Ising model on the breathing kagome lattice, with J₁, J₂, J₄, Y and h

The infinite breathing kagome lattice has sites (0,0), (2,0), (0,2), repeated with periods (5,0) and (0,5), with metric R² = x² + xy + y². Each site has a spin σ = ±1, and H = Σ J σᵢσⱼ + Σ Y σᵢσⱼσₖσₗ − Σ h σᵢ, counting each pair once, with couplings labelled by symmetry class. Y acts on every image of the 4-site cluster (−3,0), (0,0), (2,0), (0,2) (2 per site).

class | R² | example | pairs per site
1 | 4 | (0,0) to (2,0) | 1
2 | 9 | (−3,0) to (0,0) | 1
4 | 25 | (0,0) to (5,0) | 2

Bound the ground-state energy per site, E₀, for (J₁, J₂, J₄, Y, h) = (6, 1, 3, 3, 19), (8, −3, 1, −2, 1) and (3, 1, 1, 1, 12).

With spatial averages M = ⟨σ⟩, C = ⟨σᵢσⱼ⟩ and U = ⟨σᵢσⱼσₖσₗ⟩, the energy per site is E = J₁C₁ + J₂C₂ + 2J₄C₄ + 2YU − hM. An inequality that holds in every state of a small cluster can be averaged over all the cluster's symmetry images. That makes it a linear constraint on these moments in any configuration, periodic or not. Below, a, b, c, … are the values on a cluster's sites, in order, and brackets give the classes of their pairs. Each step adds a constraint that the last optimum violates, and minimizes E again. The steps were picked from a wider search, with the final certificate known.

For (6, 1, 3, 3, 19), E = −19M + 6C₁ + C₂ + 6C₄ + 6U. Term by term, E ≥ −38 at the moments (M, C₁, C₂, C₄, U) = (1, −1, −1, −1, −1).
On the pair a (0,0), b (5,0) [in class 4], L₁ = ⟨(1−a)(1−b)⟩ = 1 − 2M + C₄ ≥ 0. It was −2 at the last optimum; now linear programming gives E ≥ −26 at (1, −1, −1, 1, −1).
On (0,0), (2,0) [in class 1], L₂ = ⟨(1−a)(1−b)⟩ = 1 − 2M + C₁ ≥ 0. It was −2; now E ≥ −19 at (0, −1, −1, −1, −1).
On the equilateral triangle a (0,0), b (2,0), c (0,2) [all pairs in class 1], ⟨(a+b+c)²⟩ = 3 + 6C₁ ≥ 1, as the sum is odd, so L₃ = 1 + 3C₁ ≥ 0. It was −2; now E ≥ −52/3 at (1/3, −1/3, −1, −1/3, −1).
On (−3,0), (0,0) [in class 2], L₄ = ⟨(1−a)(1−b)⟩ = 1 − 2M + C₂ ≥ 0. It was −2/3; now E ≥ −50/3 at (1/3, −1/3, −1/3, −1/3, −1).
On a (−3,0), b (0,0), c (2,0), d (0,2), add these lines, whose means follow the arrows:
  bd → C₁
  ac → C₄
  abcd → U
Over 2⁴ states the least sum is −1, so L₅ = 1 + C₁ + C₄ + U ≥ 0. It was −2/3; now E ≥ −31/2 at (1/2, 0, 0, 0, −1).
On a (0,−3), b (−3,0), c (0,0), d (2,0), e (0,2), add:
  ab → C₂
  acde + bcde → 2U
Over 2⁵ states the least sum is −1, so L₆ = 1 + C₂ + 2U ≥ 0. It was −1; now E ≥ −29/2 at (1/2, 0, 1, 0, −1).
On the sites of L₅, add:
  −cd → −C₁
  −ab → −C₂
  abcd → U
Over 2⁴ states the least sum is −1, so L₇ = 1 − C₁ − C₂ + U ≥ 0. It was −1; now E ≥ −96/7 at (3/7, −1/7, 3/7, −1/7, −5/7).
The certificate is E + 96/7 = (61/14)L₁ + (36/7)L₂ + (23/14)L₅ + (25/14)L₆ + (11/14)L₇, in which no term is negative. From above, a search of periodic cells suggests σ = −1 only where 2x − y ≡ 0, 3, 14, 19, 20, 28 mod 35 (21-site cell). Per cell 12 of 21, 6 of 21 and 24 of 42 pairs are antiparallel, which matches the optimum, so E₀ = −96/7.
Relative to the ordering energy (a uniformly random configuration’s energy minus this one’s), 96/7, the gap went 177%, 90%, 39%, 26%, 22%, 13%, 5.7%, 0, and dropping one constraint reopens it to 34% (L₁), 28% (L₂), 5.3% (L₅), 13% (L₆) or 5.7% (L₇). For general couplings the multipliers are (4J₂ + 16J₄ + 3h − 6J₁ − 4Y)/14 on L₁, (3J₁ − 2J₂ − 8J₄ + 2Y + 2h)/7 on L₂, (6J₁ − 4J₂ + 12J₄ + 4Y − 3h)/14 on L₅, (6J₂ + 8Y + h − 2J₁ − 4J₄)/14 on L₆ and (8Y + h − 2J₁ − 8J₂ − 4J₄)/14 on L₇. Varying Y alone, the proof holds for 13/8 ≤ Y ≤ 73/4. Below 13/8 the structure is beaten by σ = −1 only where x − y ≡ 0, 7, 8 mod 15 (9-site cell), with moments (1/3, −1/3, −1/3, −1/3, −1/3).

For (8, −3, 1, −2, 1), E = −M + 8C₁ − 3C₂ + 2C₄ − 4U. With L₁ to L₇, E ≥ −35/3 at (0, −1/3, 1, −1, 1).
On (−3,0), (0,0), (2,0) [bc in class 1; ab in 2; ac in 4], (a−b+c)² ≥ 1 gives L₈ = 1 − C₁ − C₂ + C₄ ≥ 0. It was −2/3; now E ≥ −32/3 at (1/3, −1/3, 1, −1/3, 1).
On the sites of L₅, add:
  cd → C₁
  −ab → −C₂
  −abcd → −U
Over 2⁴ states the least sum is −1, so L₉ = 1 + C₁ − C₂ − U ≥ 0. It was −4/3; now E ≥ −23/3 at (0, −1/3, −1/3, −1, 1).
On the sites of L₈, (a+b+c)² ≥ 1 gives L₁₀ = 1 + C₁ + C₂ + C₄ ≥ 0. It was −2/3; now E ≥ −7 at (0, −1/3, 1/3, −1, 1/3).
On a (0,−3), b (−3,0), c (2,0), d (0,2) [cd in 1; ab in 2; bc, da in 4], one of a = b, b ≠ c, c ≠ d, d ≠ a must fail. Their failure rates obey (1 − C₂)/2 + 2(1 + C₄)/2 + (1 + C₁)/2 ≥ 1, or L₁₁ = 2 + C₁ − C₂ + 2C₄ ≥ 0. It was −2/3; now E ≥ −62/9 at (1/9, −1/3, 1/9, −7/9, 5/9).
On a (0,0), b (2,0), c (5,0), d (7,0), e (0,2), f (5,2), g (0,7), add:
  ab + cd → 2C₁
  ac + bd + eg + fg → 4C₄
  2ad − (ag + dg) → 0, in a further class 6′, with R² = 49
  −(abce + bcdf) → −2U
Over 2⁷ states the least sum is −4, so L₁₂ = 2 + C₁ + 2C₄ − U ≥ 0. It was −4/9; now E ≥ −20/3 at (1/3, −1/3, −1/3, −1/3, 1).
On the sites of L₅, add:
  −(a + b + c + d) → −4M
  bc + bd + cd → 3C₁
  −abcd → −U
Over 2⁴ states the least sum is −2, so L₁₃ = 2 − 4M + 3C₁ − U ≥ 0. It was −4/3; now E ≥ −13/2 at (1/6, −1/3, 1/3, −2/3, 1/3).
The certificate is E + 13/2 = (9/8)L₃ + (23/8)L₉ + (1/8)L₁₁ + (7/8)L₁₂ + (1/4)L₁₃. Take σ = −1 only at (0,−3), (5,−3), (−3,0), (0,0), (−3,5), with periods (10,0), (0,10) (12-site cell). Per cell 8 of 12, 4 of 12 and 20 of 24 pairs are antiparallel, which matches the optimum, so E₀ = −13/2.
Relative to the ordering energy, 13/2, the gap went 79%, 64%, 18%, 7.7%, 6.0%, 2.6%, 0, and dropping one constraint reopens it to 19% (L₃), 59% (L₉), 6.0% (L₁₂) or 2.6% (L₁₃). Dropping just L₁₁ costs nothing. The simpler choice of σ = −1 only where x − y ≡ 0 mod 3 (9-site cell) has moments (1/3, −1/3, 1, −1/3, −1/3), so the certificate's nonzero term is L₁₂ = 4/3, and it lies (7/8)·(4/3) = 7/6 above the lower bound.

For (3, 1, 1, 1, 12), E = −12M + 3C₁ + C₂ + 2C₄ + 2U. With L₁ to L₁₃, E ≥ −36/5 at (3/5, 1/5, 1/5, 1/5, −3/5).
On a cluster of 10 sites, optimized weights (not listed), checked on all 2¹⁰ states, give L₁₄ = 16 − 18M + 3C₂ + 3C₄ + 12U ≥ 0. It was −4/5; now E ≥ −64/9 at (5/9, 1/9, 1/9, 1/9, −5/9).
The certificate is E + 64/9 = (5/3)L₁ + 3L₂ + (1/3)L₄ + (1/3)L₆ + (1/9)L₁₄. Take σ = −1 only at (−3,−5), (5,−5), (0,0), (−5,2), (5,2), (−3,5), with periods (15,0), (0,15) (27-site cell). Per cell 12 of 27, 12 of 27 and 24 of 54 pairs are antiparallel, which matches the optimum, so E₀ = −64/9.
Relative to the ordering energy, 64/9, the gap went 1.3%, 0, and dropping one constraint reopens it to 19% (L₁), 10% (L₂), 7.8% (L₄), 2.1% (L₆) or 1.3% (L₁₄). As M = 5/9 + (1/6)L₁ − (1/6)L₄ + (1/3)L₆ − (1/18)L₁₄, any configuration within ε of E₀ has 5/9 − (1/2)ε ≤ M ≤ 5/9 + ε.

The searches whose results were kept took 1 s.